Ternary alloy on the rectangular lattice: how to share the energy among clusters

The infinite rectangular lattice consists of the integer points (x, y), with metric R² = x² + 2y². Each site holds an atom X, Y or Z. An X or Y has the energy −μ, and a pair of them has V, labelled by its symmetry class and species. Z has no energy.

class | R² | example | pairs per site
1 | 1 | (0,0) to (1,0) | 1
2 | 2 | (0,0) to (0,1) | 1

Bound the ground-state energy per site, E₀, for (V₁_XX, V₁_YY, V₁_XY, V₂_XX, V₂_YY, V₂_XY, μ_X, μ_Y) = (8, 7, −1, −3, 8, 7, 4, 13), (20, 8, −6, 8, 5, 9, 8, 2) and (3, −1, 1, −1, 2, 1, 1, 2).

With θ and P the fractions of sites and of ordered pairs that hold those species, the energy per site is E = V₁_XX P₁_XX + V₁_YY P₁_YY + 2V₁_XY P₁_XY + V₂_XX P₂_XX + V₂_YY P₂_YY + 2V₂_XY P₂_XY − μ_X θ_X − μ_Y θ_Y. If a cluster's energy ε averages to E over its symmetry images, then E₀ ≥ min ε. Equal shares divide each coefficient by the number of such terms in the cluster. Optimized shares, from a linear program, move weight between terms that are congruent under the lattice's symmetries. Consistent marginals also allow differences of congruent products that are not in H, which average to zero too. Every bound is checked exactly on all states. The clusters need not be nested, and a site's letter also stands for its value.

sites | cluster | terms in θ_X, θ_Y, P₁_XX, P₁_YY, P₁_XY, P₂_XX, P₂_YY, P₂_XY | states up to symmetry
4 | a (0,0), b (1,0), c (0,1), d (1,1) | 4, 4, 2, 2, 4, 2, 2, 4 | 27
5 | a (0,−1), b (−1,0), c (0,0), d (1,0), e (0,1) | 5, 5, 2, 2, 4, 2, 2, 4 | 108
6 | a (0,0), b (1,0), c (2,0), d (0,1), e (1,1), f (2,1) | 6, 6, 4, 4, 8, 3, 3, 6 | 216

The 4-site cluster can be checked by hand. The table below lists its states up to symmetry, with their sums of the terms in θ_X, θ_Y, P₁_XX, P₁_YY, P₁_XY, P₂_XX, P₂_YY, P₂_XY, and their energies.
For (8, 7, −1, −3, 8, 7, 4, 13), equal shares for (θ_X, θ_Y, P₁_XX, P₁_YY, P₁_XY, P₂_XX, P₂_YY, P₂_XY) are (−1, −13/4, 4, 7/2, −1/2, −3/2, 4, 7/2), which gives ε₁ ≥ −29/4.
For (20, 8, −6, 8, 5, 9, 8, 2), equal shares are (−2, −1/2, 10, 4, −3, 4, 5/2, 9/2), which gives ε₂ ≥ −11/2.
For (3, −1, 1, −1, 2, 1, 1, 2), equal shares are (−1/4, −1/2, 3/2, −1/2, 1/2, −1/2, 1, 1/2), which gives ε₃ ≥ −3/2.

abcd | sums of its terms | 4ε₁ | 2ε₂ | 4ε₃
ZZZZ | 0, 0, 0, 0, 0, 0, 0, 0 | 0 | 0 | 0
ZZZX | 1, 0, 0, 0, 0, 0, 0, 0 | −4 | −4 | −1
ZZZY | 0, 1, 0, 0, 0, 0, 0, 0 | −13 | −1 | −2
ZZXX | 2, 0, 1, 0, 0, 0, 0, 0 | 8 | 12 | 4
ZZXY | 1, 1, 0, 0, 1, 0, 0, 0 | −19 | −11 | −1
ZZYY | 0, 2, 0, 1, 0, 0, 0, 0 | −12 | 6 | −6
ZXZX | 2, 0, 0, 0, 0, 1, 0, 0 | −14 | 0 | −4
ZXZY | 1, 1, 0, 0, 0, 0, 0, 1 | −3 | 4 | −1
ZXXZ | 2, 0, 0, 0, 0, 0, 0, 0 | −8 | −8 | −2
ZXXX | 3, 0, 1, 0, 0, 1, 0, 0 | −2 | 16 | 1
ZXXY | 2, 1, 0, 0, 1, 0, 0, 1 | −9 | −6 | 0
ZXYZ | 1, 1, 0, 0, 0, 0, 0, 0 | −17 | −5 | −3
ZXYX | 2, 1, 0, 0, 1, 1, 0, 0 | −29 | −7 | −4
ZXYY | 1, 2, 0, 1, 0, 0, 0, 1 | −2 | 11 | −5
ZYZY | 0, 2, 0, 0, 0, 0, 1, 0 | −10 | 3 | 0
ZYXX | 2, 1, 1, 0, 0, 0, 0, 1 | 9 | 20 | 4
ZYXY | 1, 2, 0, 0, 1, 0, 1, 0 | −16 | −7 | 1
ZYYZ | 0, 2, 0, 0, 0, 0, 0, 0 | −26 | −2 | −4
ZYYX | 1, 2, 0, 0, 1, 0, 0, 1 | −18 | −3 | −1
ZYYY | 0, 3, 0, 1, 0, 0, 1, 0 | −9 | 10 | −4
XXXX | 4, 0, 2, 0, 0, 2, 0, 0 | 4 | 40 | 4
XXXY | 3, 1, 1, 0, 1, 1, 0, 1 | −3 | 18 | 3
XXYY | 2, 2, 1, 1, 0, 0, 0, 2 | 24 | 36 | 2
XYXY | 2, 2, 0, 0, 2, 1, 1, 0 | −28 | −9 | 0
XYYX | 2, 2, 0, 0, 2, 0, 0, 2 | −10 | −4 | 2
XYYY | 1, 3, 0, 1, 1, 0, 1, 1 | −1 | 9 | −1
YYYY | 0, 4, 0, 2, 0, 0, 2, 0 | 8 | 22 | −4

For (8, 7, −1, −3, 8, 7, 4, 13), take species Y at (0,0); species Z at (0,1); otherwise species X, with periods (2,0), (0,2) (4-site cell). Its moments (θ_X, θ_Y, P₁_XX, P₁_YY, P₁_XY, P₂_XX, P₂_YY, P₂_XY) are (1/2, 1/4, 0, 0, 1/4, 1/2, 0, 0), so E₀ ≤ −29/4. The table gives a lowest state of each cluster under equal shares, and its lower bounds. Gaps, in brackets, are relative to the ordering energy (a uniformly random configuration’s energy minus this one’s), −19/9 + 29/4 = 185/36. An entry “same” repeats the bound to its left.

sites | lowest state | equal | optimized | marginals
4 | ZXYX | −29/4 | same | same
5 | XYXYX | −58/5 (85%) | −22/3 (1.6%) | −29/4
6 | XZXXYX | −22/3 (1.6%) | −29/4 | same

So E₀ = −29/4. On 5 sites equal shares pick XYXYX, which, averaged over the cluster's symmetries, gives ⟨bʸ⟩ = 1 but ⟨aʸ⟩ = 0 (aˣ is 1 if a holds X, and otherwise 0), although these are congruent. On 5 sites optimized shares still allow ZXYXZ (1/3), XYXYX (1/3) and YZZZY (1/3), which give ⟨aˣbʸ⟩ = 1/3 but ⟨aʸbˣ⟩ = 0.

For (20, 8, −6, 8, 5, 9, 8, 2), take species Y where 2x + y ≡ 0 mod 4; species X for 2; otherwise species Z (4-site cell). Its moments are (1/4, 1/4, 0, 0, 1/4, 0, 0, 0), so E₀ ≤ −11/2. Gaps, in brackets, are relative to the ordering energy, 17/9 + 11/2 = 133/18.

sites | lowest state | equal | optimized | marginals
4 | ZZXY | −11/2 | same | same
5 | ZXYXZ | −48/5 (55%) | −17/3 (2.3%) | −11/2
6 | ZZZXYX | −6 (6.8%) | −11/2 | same

So E₀ = −11/2. On 5 sites equal shares pick ZXYXZ, which gives ⟨bˣ⟩ = 1 but ⟨aˣ⟩ = 0.

For (3, −1, 1, −1, 2, 1, 1, 2), take species Y where y ≡ 0 mod 2; otherwise species Z (2-site cell). Its moments are (0, 1/2, 0, 1/2, 0, 0, 0, 0), so E₀ ≤ −3/2. Gaps, in brackets, are relative to the ordering energy, −2/9 + 3/2 = 23/18.

sites | lowest state | equal | optimized | marginals
4 | ZZYY | −3/2 | same | same
5 | ZYYYZ | −11/5 (55%) | −5/3 (13%) | −3/2
6 | ZZZYYY | −3/2 | same | same

So E₀ = −3/2.

The linear programs for the two largest clusters took 0.05 s on 5 sites and 0.08 s on 6 sites.